A few dressed operators in place of all of T1 and T2: 11 electrons in 7 orbitals of the ozonide ion with its O2–O3 bond stretched to 1.55 Å

The ozonide ion (O₃⁻, SMILES [O]O[O-], with its heavy atoms numbered from the left), with its O2–O3 bond stretched from 1.33 to 1.55 Å. It lies in the xy plane. Bond lengths in Å: O1–O2 1.33. We keep 11 electrons in 7 atom-centred combinations of ROHF/cc-pVDZ orbitals of the doublet, and freeze the other 14. They are 1 = s(O1), 2 = p(O3), 3 = pz(O1), 4 = pz(O2), 5 = p(O1), 6 = sp(O2→O3), 7 = p(O3→O2).

H = Σ h_pq E_pq + ½ Σ (pq|rs)(E_pq E_rs − δ_qr E_ps), where E_pq = a_p†a_q + b_p†b_q, and a and b annihilate up and down electrons. Our bounds are for this finite model, defined by these rounded integrals, with h_pq = h_qp, (pq|rs) = (qp|rs) = (rs|pq) and all others zero. Repulsion integrals under 3 were replaced by their mean field. All energies are in millihartree.
h11 = −5409, h22 = −3519, h33 = −4996, h44 = −4560, h55 = −4993, h66 = −4993, h77 = −3829, h12 = 22, h15 = −53, h16 = 14, h17 = −40, h25 = 4, h26 = −24, h27 = −29, h34 = −70, h56 = −55, h57 = −9, h67 = −302
(11|11) = 853, (11|22) = 199, (11|33) = 756, (11|44) = 320, (11|55) = 757, (11|66) = 315, (11|77) = 210, (22|22) = 759, (22|33) = 216, (22|44) = 312, (22|55) = 216, (22|66) = 377, (22|77) = 720, (33|33) = 797, (33|44) = 357, (33|55) = 718, (33|66) = 348, (33|77) = 230, (44|44) = 797, (44|55) = 352, (44|66) = 759, (44|77) = 357, (55|55) = 799, (55|66) = 352, (55|77) = 229, (66|66) = 974, (66|77) = 452, (77|77) = 860
(13|13) = 139, (15|15) = 140, (27|27) = 45, (34|34) = 3, (35|35) = 40, (46|46) = 67, (67|67) = 12
(11|12) = 7, (11|25) = −5, (11|26) = 5, (11|27) = 4, (11|34) = −14, (11|56) = −7, (11|57) = 3, (22|12) = −4, (22|15) = 14, (22|17) = −7, (22|56) = −3, (22|67) = −10, (33|17) = 6, (33|25) = −4, (33|26) = 5, (33|27) = 4, (33|34) = −8, (33|57) = 4, (33|67) = 3, (44|12) = −5, (44|26) = −3, (44|34) = −4, (44|56) = −7, (55|16) = −3, (55|17) = 6, (55|25) = −4, (55|26) = 6, (55|27) = 5, (55|34) = −7, (55|56) = −3, (55|57) = 4, (55|67) = 3, (66|12) = −6, (66|15) = 7, (66|16) = −5, (66|17) = −3, (66|27) = 3, (66|34) = −5, (66|56) = −15, (66|67) = 13, (77|12) = −5, (77|15) = 13, (77|17) = −9, (77|34) = −3, (77|56) = −5, (77|67) = −5
(13|14) = −8, (13|37) = 5, (13|46) = 5, (13|47) = 3, (15|16) = −5, (15|57) = 6, (15|67) = 3, (46|47) = 3

Can we bound the energy E of the lowest doublet to within 0.2 with a few well-chosen sums of cubic operators? The variational 2-RDM (two-electron reduced density matrix) lower bound, or bootstrap, is a semidefinite program. Its unknowns are the one- and two-body moments (expectation values), and it minimizes ⟨H⟩ under conditions that the true state meets. The moments that it finds, the minimizer, need not be those of any state. They can be taken real, and averaged over spin rotations and the changes of orbitals' signs that leave H unchanged. For an open shell, averaging over rotations makes the program smaller but the bound weaker. We start with the sum rules ⟨N⟩ = 11, ⟨E_pq N⟩ = 11⟨E_pq⟩ and ⟨S²⟩ = ¾, and with ⟨O†O⟩ ≥ 0 for every O that removes two electrons (the P condition), adds two (Q) or moves one (G). The three-index conditions T1 and T2 are large, so we impose them only on a few chosen operators, such as eigenvectors of their matrices at the current minimizer. Each can give a separate inequality, or a row of a small matrix, which covers their combinations too. At each step we try further conditions, shortlist them by their results, and from that list keep the cheapest that meets the target, or else the cheapest that gains at least half as much as the best.

For orbital 1, say, α1 = a1†a1, β1 = b1†b1, α1′ = 1 − α1, n1 = E11, m1 = 2 − n1, q1 = n1 − 1, and S1 is its spin. A configuration lists the number of electrons in each orbital. The upper bound comes from a trial state, here the lowest doublet eigenvector, at −28327.675. Its main configurations, with their weights rounded down, are 2212211 42.5%, 2212220 29.2%, 2221220 9.8%, 2221211 9.2%, 2212202 4.3%, 2221121 1.6%. Numbers are computed in floating point unless they are called proved. Proved bounds are rounded outwards. Unproved energies and gains can be off by 1 in their last digit, as we round them so that they add up. Working uses the printed numbers, an expectation value given without working uses the unrounded moments, and a 0 may be a small number rounded.

Step 1. P, Q and G give −28330.517, which leaves a gap of 2.842. We show a few of the moments, rounded, in units of 10⁻⁴. We mostly pick ones that differ a lot from the trial state's, or that a test below depends on.
moment | meaning | trial state | minimizer
m2 | holes in p(O3) | 60 | 199
m2q7 | holes in p(O3) times excess electrons in p(O3→O2) | 58 | 150
S3·S6 | spin correlation of pz(O1) and sp(O2→O3) | 30 | 131
S3·S7 | spin correlation of pz(O1) and p(O3→O2) | −37 | −105
E65 | an electron from p(O1) to sp(O2→O3) | 1342 | 1411
E64² | a pair from pz(O2) to sp(O2→O3) | −35 | −101
E75E67 | electrons from p(O1) to p(O3→O2) and from p(O3→O2) to sp(O2→O3) | −2468 | −2639
Against the trial state, the minimizer changes the terms of H that move no electrons by −6.71. Among the others, it saves most on moving an electron from p(O1) to sp(O2→O3) (−1.44), then a pair from pz(O2) to sp(O2→O3) (−0.45).

Erdahl's T1 condition is ⟨O†O + OO†⟩ ≥ 0 for any sum O of products of three annihilators. The three-body terms cancel. T2 is like T1, but for products of a creator followed by two annihilators.
We count one eigenvector for each spin multiplet, and mark the quartets with a star. T1's lowest eigenvalues are −67, −16, −13, −4.2. T2's lowest eigenvalues are −157, −146, −62, −58*, −58, −46, −45, −40, −33, −32, −30, −30, −27. The lowest eigenvector of T2 begins 0.35 a7†b6a6 + 0.35 b7†b7b6 + 0.26 a6†b7a7 − 0.24 b6†b7b6 − 0.24 a2†b6a2. These terms carry 43% of its weight, and on their own give ⟨O†O + OO†⟩ = 593, so the small terms are what makes it negative.

To find the numbered tests, we scan thousands of simple three-index inequalities at the minimizer, and pick a few that it breaks, favouring short ones with a large estimated gain.

(1) This tests the amplitude for moving an electron from sp(O2→O3) to p(O3→O2) with the T2 operators u = b6†a2a7, v = b5†a2a7 and w = b7†a2a7, writing (u,v) for ⟨u†v + vu†⟩.
(u,u) = ⟨α2β6′α7 + α2′β6α7′⟩ = ⟨α7 + α2′β6 − α2′α7 − β6α7⟩ = 3376 + 56 − 86 − 2856 = 490
(v,v) = ⟨α2β5′α7 + α2′β5α7′⟩ = ⟨α2′ − α2′β5′ − α2′α7 + β5′α7⟩ = 99 − 11 − 86 + 27 = 29
(w,w) = ⟨α2α7β7′ + α2′α7′β7⟩ = ⟨α7 − α2′α7 + α2′β7 − α7β7⟩ = 3376 − 86 + 89 − 585 = 2794
(u,v) = ⟨b6†b5α2′ − b6†b5α7⟩ = 20 − 91 = −71
(u,w) = ⟨b7†b6α2′ − b7†b6α7⟩ = −18 − 1191 = −1209
(v,w) = ⟨b7†b5α2′ − b7†b5α7⟩ = 8 − (−215) = 223
For O = 2u − v + w, (O,O) = 4(490) + 29 + 2794 − 4(−71) + 4(−1209) − 2(223) = −215, which is impossible. The trial state gives 20.

T2′ extends T2 by letting each of its two squares add its own single annihilators, on any of the same orbitals, to O. Three sets in braces give the orbitals for each of O's three factors. Eigenvectors halfway to the trial state are taken at the mean of its moments and the minimizer's.
A condition's cost is its number of Lagrange multipliers: one for an equation or inequality, and r(r + 1)/2 for each spin block with r rows, which makes 3724 for P, Q and G. Its gain is the rise in the bound when we add it and solve again.
condition | cost | gain
4 lowest T1 eigenvectors as separate inequalities | 4 | 0.574
3 lowest T1 eigenvectors halfway to the trial state as one matrix | 6 | 0.682
(1) with any coefficients | 6 | 0.744
4 lowest T1 eigenvectors as one matrix | 10 | 0.575
11 lowest T2 eigenvectors as separate inequalities | 11 | 1.503
22 lowest T2 eigenvectors as separate inequalities | 22 | 1.509
T1 on {2,7}{6,7}{6,7} | 22 | 0.645
11 lowest T2 eigenvectors as one matrix | 56 | 1.658
11 lowest T2 eigenvectors halfway to the trial state as one matrix | 56 | 1.846
T2′ on the commutators [H, a_p] | 231 | 0.000
We keep the 11 lowest T2 eigenvectors as separate inequalities, and the gap falls to 1.339.

Step 2.
moment | meaning | trial state | minimizer
m2q7 | holes in p(O3) times excess electrons in p(O3→O2) | 58 | 108
S3·S6 | spin correlation of pz(O1) and sp(O2→O3) | 30 | 113
S3·S7 | spin correlation of pz(O1) and p(O3→O2) | −37 | −122
E65 | an electron from p(O1) to sp(O2→O3) | 1342 | 1370
E76n7 | an electron from sp(O2→O3) to p(O3→O2), times electrons in p(O3→O2) | 2414 | 2425

T1's lowest eigenvalues are −3.9, −0.5, −0.4. T2's lowest eigenvalues are −25, −24, −22, −21, −19, −16, −15*, −15, −13, −11, −11, −11, −9.2*. The lowest eigenvector of T2 begins 0.33 b7†b7b6 + 0.29 a7†b6a6 + 0.25 a7†a7b6 + 0.21 a3†b6a3 + 0.20 b3†b6b3. These terms carry 34% of its weight, and on their own give ⟨O†O + OO†⟩ = 732.

(2) This tests the amplitude for moving an electron from sp(O2→O3) to p(O3→O2) with the T2 operators u = b6†a2a7, v = b7†a2a7 and w = b4†a2a4.
(u,u) = ⟨α2β6′α7 + α2′β6α7′⟩ = ⟨α7 + α2′β6 − α2′α7 − β6α7⟩ = 531
(v,v) = ⟨α2α7β7′ + α2′α7′β7⟩ = ⟨α7 − α2′α7 + α2′β7 − α7β7⟩ = 2741
(w,w) = ⟨α2α4β4′ + α2′α4′β4⟩ = ⟨β4′ + α2′α4′ − α2′β4′ − α4′β4′⟩ = 1107
(u,v) = ⟨b7†b6α2′ − b7†b6α7⟩ = −1208
(u,w) = ⟨−a7†b4†b6a4⟩ = −39
(v,w) = ⟨−a4†b7†b4a7⟩ = −73
For O = 16u + 7v + w, (O,O) = 256(531) + 49(2741) + 1107 + 224(−1208) + 32(−39) + 14(−73) = −1510, which is impossible. The trial state gives 1223. Mixing in 1510/2733 ≈ 55% of the trial state would repair it, so alone it can close at most that much of the gap.

To search for good orbitals for a type of condition, we estimate the gains of many choices, solve with up to three of the most promising, and list the best. Other candidates may just take the orbitals of a numbered test. In all we solve with 11 conditions, and list 9.
condition | cost | gain
lowest T1 eigenvector | 1 | 0.010
lowest T2 eigenvector | 1 | 0.289
(2) alone | 1 | 0.036
3 lowest T1 eigenvectors as separate inequalities | 3 | 0.010
3 lowest T1 eigenvectors as one matrix | 6 | 0.010
11 lowest T2 eigenvectors as separate inequalities | 11 | 0.441
11 lowest T2 eigenvectors as one matrix | 56 | 0.591
11 lowest T2 eigenvectors in one matrix with those kept | 213 | 0.660
T2 on {2,5,6,7}†{2}{1,6,7} | 378 | 0.103
We keep the 11 lowest T2 eigenvectors as separate inequalities, and the gap falls to 0.898.

Step 3.
moment | meaning | trial state | minimizer
S3·S6 | spin correlation of pz(O1) and sp(O2→O3) | 30 | 100
S3·S7 | spin correlation of pz(O1) and p(O3→O2) | −37 | −118
E65 | an electron from p(O1) to sp(O2→O3) | 1342 | 1354
E64² | a pair from pz(O2) to sp(O2→O3) | −35 | −69
E64E36 | electrons from pz(O2) to sp(O2→O3) and from sp(O2→O3) to pz(O1) | −2750 | −2634

T1's lowest eigenvalues are −5.5, −3.8, −3.6. T2's lowest eigenvalues are −14, −12, −11, −11, −11, −9.9, −8.1*, −7.3, −6.3, −6.2*, −5.5, −5.2, −5.1*. The lowest eigenvector of T2 begins 0.38 a6†b7a7 − 0.32 a4†b7a3 − 0.29 b4†b7b3 + 0.21 a7†b7a6 − 0.21 a7†b7a7. These terms carry 42% of its weight, and on their own give ⟨O†O + OO†⟩ = 458.

(3) This tests the amplitude for moving an electron from pz(O2) to pz(O1) with the T2 operators u = b3†a6a7, v = b4†a6a7 and w = b7†a4a7.
(u,u) = ⟨β3′α6α7 + β3α6′α7′⟩ = ⟨β3 − β3α6 − β3α7 + α6α7⟩ = 47
(v,v) = ⟨β4′α6α7 + β4α6′α7′⟩ = ⟨1 − β4′ − α6 − α7 + β4′α6 + β4′α7 + α6α7⟩ = 52
(w,w) = ⟨α4α7β7′ + α4′α7′β7⟩ = ⟨α7 − α4′α7 + α4′β7 − α7β7⟩ = 2678
(u,v) = ⟨b3†b4 − b3†b4α6 − b3†b4α7⟩ = −51
(u,w) = ⟨−a6†b7†b3a4⟩ = −16
(v,w) = ⟨−a6†b7†b4a4⟩ = −77
For O = 20u + 19v + w, (O,O) = 400(47) + 361(52) + 2678 + 760(−51) + 40(−16) + 38(−77) = −2076, which is impossible. The trial state gives 2786.

We solve with 11 conditions, and list 9.
condition | cost | gain
3 lowest T1 eigenvectors as separate inequalities | 3 | 0.007
2 lowest T1 eigenvectors halfway to the trial state as one matrix | 3 | 0.009
3 lowest T1 eigenvectors as one matrix | 6 | 0.008
(3) with any coefficients | 6 | 0.010
11 lowest T2 eigenvectors as separate inequalities | 11 | 0.220
11 lowest T2 eigenvectors as one matrix | 48 | 0.319
11 lowest T2 eigenvectors halfway to the trial state as one matrix | 48 | 0.384
T2 on {3,4,7}†{4,7}{5,6} | 378 | 0.080
11 lowest T2 eigenvectors in one matrix with those kept | 445 | 0.454
We keep the 11 lowest T2 eigenvectors halfway to the trial state as one matrix, and the gap falls to 0.514.

Step 4. The unit is now 10⁻⁵.
moment | meaning | trial state | minimizer
q7 | excess electrons in p(O3→O2) | −33146 | −32691
S3·S6 | spin correlation of pz(O1) and sp(O2→O3) | 296 | 1188
S3·S7 | spin correlation of pz(O1) and p(O3→O2) | −375 | −1232
S6·S7 | spin correlation of sp(O2→O3) and p(O3→O2) | −38852 | −38949
E65 | an electron from p(O1) to sp(O2→O3) | 13425 | 13613
Against the trial state, the minimizer changes the terms of H that move no electrons by −1.25. Among the others, it saves most on moving an electron from p(O1) to sp(O2→O3) (−0.39).

T1 has hardly any negative eigenvalue. T2's lowest eigenvalues are −156, −104, −97, −87*, −73, −70, −67*, −59, −52, −49, −43, −42*, −37. The lowest eigenvector of T2 begins 0.45 a7†b7a3 + 0.41 a6†b6a3 + 0.29 a5†b5a3 + 0.23 b7†b7b3 − 0.22 a6†a6b3. These terms carry 56% of its weight, and on their own give ⟨O†O + OO†⟩ = 2424.

(4) This tests the amplitude for moving an electron from p(O1) to sp(O2→O3) with the T2 operators u = b5†a6a7 and v = b6†a6a7.
(u,u) = ⟨β5′α6α7 + β5α6′α7′⟩ = ⟨1 − β5′ − α6 − α7 + β5′α6 + β5′α7 + α6α7⟩ = 100000 − 1832 − 68614 − 33654 + 1529 + 285 + 2271 = −15, which is already impossible
(v,v) = ⟨α6β6′α7 + α6′β6α7′⟩ = ⟨β6 − α6β6 + α6α7 − β6α7⟩ = 68614 − 42286 + 2271 − 28237 = 362
(u,v) = ⟨b6†b5 − b6†b5α6 − b6†b5α7⟩ = 6807 − 5760 − 1083 = −36
For O = 8u + v, (O,O) = 64(−15) + 362 + 16(−36) = −1174, which is impossible. The trial state gives 1049.

condition | cost | gain
(4) with any coefficients | 3 | 0.008
11 lowest T2 eigenvectors as separate inequalities | 11 | 0.061
22 lowest T2 eigenvectors as separate inequalities | 22 | 0.061
11 lowest T2 eigenvectors as one matrix | 48 | 0.086
T2 on {3,4,5,6}†{7}{6,7} | 88 | 0.015
11 lowest T2 eigenvectors in one matrix with those kept | 762 | 0.243
We keep the 11 lowest T2 eigenvectors in one matrix with those kept, and the gap falls to 0.271.

Step 5. The unit is now 10⁻⁴.
moment | meaning | trial state | minimizer
S3·S6 | spin correlation of pz(O1) and sp(O2→O3) | 30 | 64
S3·S7 | spin correlation of pz(O1) and p(O3→O2) | −37 | −78
S4·S6 | spin correlation of pz(O2) and sp(O2→O3) | 50 | 57
E34 | an electron from pz(O2) to pz(O1) | 4052 | 4058
E65 | an electron from p(O1) to sp(O2→O3) | 1342 | 1350

T1's lowest eigenvalues are −0.5, −0.2. T2's lowest eigenvalues are −2.8, −2.0*, −1.6, −1.5, −1.3, −1.0, −1.0*, −0.9, −0.8*, −0.7, −0.7, −0.6*, −0.5. The lowest eigenvector of T2 begins 0.60 b4†b7b6 + 0.43 a4†a7b6 + 0.37 b3†b7b6 − 0.26 a4†b7a7 + 0.22 a3†a7b6. These terms carry 80% of its weight, and on their own give ⟨O†O + OO†⟩ = 145.

condition | cost | gain
lowest T1 eigenvector | 1 | 0.001
2 lowest T1 eigenvectors as separate inequalities | 2 | 0.001
2 lowest T1 eigenvectors as one matrix | 3 | 0.001
11 lowest T2 eigenvectors as separate inequalities | 11 | 0.046
11 lowest T2 eigenvectors as one matrix | 42 | 0.054
22 lowest T2 eigenvectors as one matrix | 168 | 0.067
11 lowest T2 eigenvectors in one matrix with those kept | 1126 | 0.090
We keep the 11 lowest T2 eigenvectors in one matrix with those kept, and the gap falls to 0.181.

These five additions cost 1958, and meet the target. Leaving out each addition in turn would lose 0.000, 0.000, 0.000, 0.000 and 0.090. So step 4's addition, the costliest that the target can spare, could now be dropped, which would save 762 and leave a gap of 0.181. For comparison, P, Q and G would leave 1.903 with all of T1 at a cost of 6958, or 0.011 with all of T2′ at a cost of 74781.

For the member of the multiplet with Sz = S, which S₊ annihilates, instead of the average over rotations, P, Q and G alone would cost 10675 and leave an energy gap of 1.405.

For the conditions that we kept, the Lagrange multipliers write H as a constant plus terms with nonnegative expectation values (a sum-of-squares certificate, too long to print). Rounding them and the trial state, checking in exact arithmetic and rounding the result outwards proves −28327.856 ≤ E ≤ −28327.674.
Evaluating the certificate in the trial state shows where the remaining gap is, rounded so as to add up: 0.021 in Q, 0.048 in G, 0.001 in step 4's addition and 0.111 in step 5's addition. The other conditions have under 0.001 each.